A rank-one comparison for the transverse-field Ising model on an open chain of six sites

Each site has a spin ½ with Pauli matrices X, Y, Z, and a string is a product of these. Enclose the lowest eigenvalue E₀ of
  (a) H = −Z₁Z₂ − Z₂Z₃ − Z₃Z₄ − Z₄Z₅ − Z₅Z₆ − 2X₁ − 2X₂ − 2X₃ − 2X₄ − 2X₅ − 2X₆
  (b) H = −Z₁Z₂ + 2Z₂Z₃ + Z₃Z₄ + 2Z₄Z₅ − Z₅Z₆ − 3X₁ − 2X₂ − 3X₃ − 3X₄ − 2X₅ − 3X₆
  (c) H = Z₁Z₂ + Z₂Z₃ + Z₃Z₄ + 2Z₄Z₅ + Z₅Z₆ − 4X₁ − 4X₂ − 4X₃ − 4X₄ − 4X₅ − 5X₆

Bounds, including intermediate ones, are rounded outwards (lower ones down, upper ones up). Percentages come from the rounded numbers as printed.

(a) Write H = T + V, with T the field. Flipping all spins changes neither. In the Z basis and in binary order from all up, with the first spin kept up, V = −5, −3, −1, −3, −1, 1, −1, −3, −1, 1, 3, 1, −1, 1, −1, −3, −1, 1, 3, 1, 3, 5, 3, 1, −1, 1, 3, 1, −1, 1, −1, −3. Adding the two minima gives E₀ ≥ −12 − 5 = −17.

By Perron–Frobenius the ground state is even under that flip, and an even excitation of T's ground state φ reverses at least two X's. In the even sector, T's lowest level is −12 and its next is Δ = 2(2 + 2) = 8 higher, so there T ≥ −4 − 8|φ⟩⟨φ|. With D = V + 8.66, this gives H + 12.66 ≥ D − Δ|φ⟩⟨φ|. As D is positive, the right side is nonnegative just when ⟨φ|D⁻¹|φ⟩ ≤ 1/Δ, and φ weights all configurations equally. Counting equal values of V together, 32⟨φ|D⁻¹|φ⟩ is
  1/3.66 + 5/5.66 + 10/7.66 + 10/9.66 + 5/11.66 + 1/13.66 ≤ 3.9994 ≤ 32/8,
which proves E₀ ≥ −12.66.

For an upper bound, take these blocks side by side (unnormalized, with Z = 1 on ↑):
  5|↑↑↑⟩ + 4|↑↑↓⟩ + 3|↑↓↑⟩ + 4|↑↓↓⟩ + 4|↓↑↑⟩ + 3|↓↑↓⟩ + 4|↓↓↑⟩ + 5|↓↓↓⟩ on sites 1, 2 and 3, with ⟨X₁⟩ = ⟨X₃⟩ = 32/33, ⟨X₂⟩ = 31/33, ⟨Z₃⟩ = 0, ⟨Z₁Z₂⟩ = ⟨Z₂Z₃⟩ = 8/33
  5|↑↑↑⟩ + 4|↑↑↓⟩ + 3|↑↓↑⟩ + 4|↑↓↓⟩ + 4|↓↑↑⟩ + 3|↓↑↓⟩ + 4|↓↓↑⟩ + 5|↓↓↓⟩ on sites 4, 5 and 6, with ⟨X₄⟩ = ⟨X₆⟩ = 32/33, ⟨Z₄⟩ = 0, ⟨X₅⟩ = 31/33, ⟨Z₄Z₅⟩ = ⟨Z₅Z₆⟩ = 8/33
A term's mean is the product of its parts' means in the blocks. This gives ⟨H⟩ = −8/33 − 8/33 − 8/33 − 8/33 − 2·(32/33) − 2·(31/33) − 2·(32/33) − 2·(32/33) − 2·(31/33) − 2·(32/33) = −412/33 ≤ −12.4848.

Hence −12.66 ≤ E₀ ≤ −12.4848, a gap of 36% of the trial energy's depth below the lowest level of the field alone (at −12). Numerically (uncertified) E₀ ≈ −12.6310, so the upper bound has 83% of the slack.

(b) Now V = 3, 5, 1, −1, −3, −1, 3, 1, −3, −1, −5, −7, −5, −3, 1, −1, 1, 3, −1, −3, −5, −3, 1, −1, 3, 5, 1, −1, 1, 3, 7, 5. Adding the two minima gives E₀ ≥ −16 − 7 = −23.

In the even sector, T's lowest level is −16 and its next is Δ = 2(2 + 2) = 8 higher, so there T ≥ −8 − 8|φ⟩⟨φ|. With D = V + 9.49, this gives H + 17.49 ≥ D − Δ|φ⟩⟨φ|. Then 32⟨φ|D⁻¹|φ⟩ is
  1/2.49 + 3/4.49 + 5/6.49 + 7/8.49 + 7/10.49 + 5/12.49 + 3/14.49 + 1/16.49 ≤ 4.0000 ≤ 32/8,
which proves E₀ ≥ −17.49.

For an upper bound, take these blocks side by side:
  5|↑↑↑⟩ + 7|↑↑↓⟩ + 6|↑↓↑⟩ + 4|↑↓↓⟩ + 4|↓↑↑⟩ + 6|↓↑↓⟩ + 7|↓↓↑⟩ + 5|↓↓↓⟩ on sites 1, 2 and 3, with ⟨X₁⟩ = 62/63, ⟨X₂⟩ = 58/63, ⟨X₃⟩ = 59/63, ⟨Z₃⟩ = 0, ⟨Z₁Z₂⟩ = 11/63, ⟨Z₂Z₃⟩ = −22/63
  5|↑↑↑⟩ + 4|↑↑↓⟩ + 6|↑↓↑⟩ + 7|↑↓↓⟩ + 7|↓↑↑⟩ + 6|↓↑↓⟩ + 4|↓↓↑⟩ + 5|↓↓↓⟩ on sites 4, 5 and 6, with ⟨X₄⟩ = 59/63, ⟨Z₄⟩ = 0, ⟨X₅⟩ = 58/63, ⟨X₆⟩ = 62/63, ⟨Z₄Z₅⟩ = −22/63, ⟨Z₅Z₆⟩ = 11/63
This gives ⟨H⟩ = −11/63 + 2·(−22/63) + 2·(−22/63) − 11/63 − 3·(62/63) − 2·(58/63) − 3·(59/63) − 3·(59/63) − 2·(58/63) − 3·(62/63) = −356/21 ≤ −16.9523.

Hence −17.49 ≤ E₀ ≤ −16.9523, a gap of 56% of the trial energy's depth below the lowest level of the field alone (at −16). Numerically E₀ ≈ −17.0761, so the lower bound has 77% of the slack.

(c) Now V = 6, 4, 0, 2, 0, −2, 2, 4, 2, 0, −4, −2, 0, −2, 2, 4, 2, 0, −4, −2, −4, −6, −2, 0, 2, 0, −4, −2, 0, −2, 2, 4. Adding the two minima gives E₀ ≥ −25 − 6 = −31.

In the even sector, T's lowest level is −25 and its next is Δ = 2(4 + 4) = 16 higher, so there T ≥ −9 − 16|φ⟩⟨φ|. With D = V + 16.51, this gives H + 25.51 ≥ D − Δ|φ⟩⟨φ|. Then 32⟨φ|D⁻¹|φ⟩ is
  1/10.51 + 4/12.51 + 7/14.51 + 8/16.51 + 7/18.51 + 4/20.51 + 1/22.51 ≤ 1.9995 ≤ 32/16,
which proves E₀ ≥ −25.51.

For an upper bound, take these blocks side by side:
  5|↑↑↑⟩ + 6|↑↑↓⟩ + 7|↑↓↑⟩ + 6|↑↓↓⟩ + 6|↓↑↑⟩ + 7|↓↑↓⟩ + 6|↓↓↑⟩ + 5|↓↓↓⟩ on sites 1, 2 and 3, with ⟨X₁⟩ = ⟨X₃⟩ = 72/73, ⟨X₂⟩ = 71/73, ⟨Z₃⟩ = 0, ⟨Z₁Z₂⟩ = ⟨Z₂Z₃⟩ = −12/73
  5|↑↑↑⟩ + 5|↑↑↓⟩ + 7|↑↓↑⟩ + 6|↑↓↓⟩ + 6|↓↑↑⟩ + 7|↓↑↓⟩ + 5|↓↓↑⟩ + 5|↓↓↓⟩ on sites 4, 5 and 6, with ⟨X₄⟩ = ⟨X₅⟩ = 26/27, ⟨Z₄⟩ = 0, ⟨X₆⟩ = 134/135, ⟨Z₄Z₅⟩ = −7/27, ⟨Z₅Z₆⟩ = −13/135
This gives ⟨H⟩ = −12/73 − 12/73 + 2·(−7/27) − 13/135 − 4·(72/73) − 4·(71/73) − 4·(72/73) − 4·(26/27) − 4·(26/27) − 5·(134/135) ≤ −25.3910.

Hence −25.51 ≤ E₀ ≤ −25.3910, a gap of 30% of the trial energy's depth below the lowest level of the field alone (at −25). Numerically E₀ ≈ −25.4926, so the upper bound has 85% of the slack.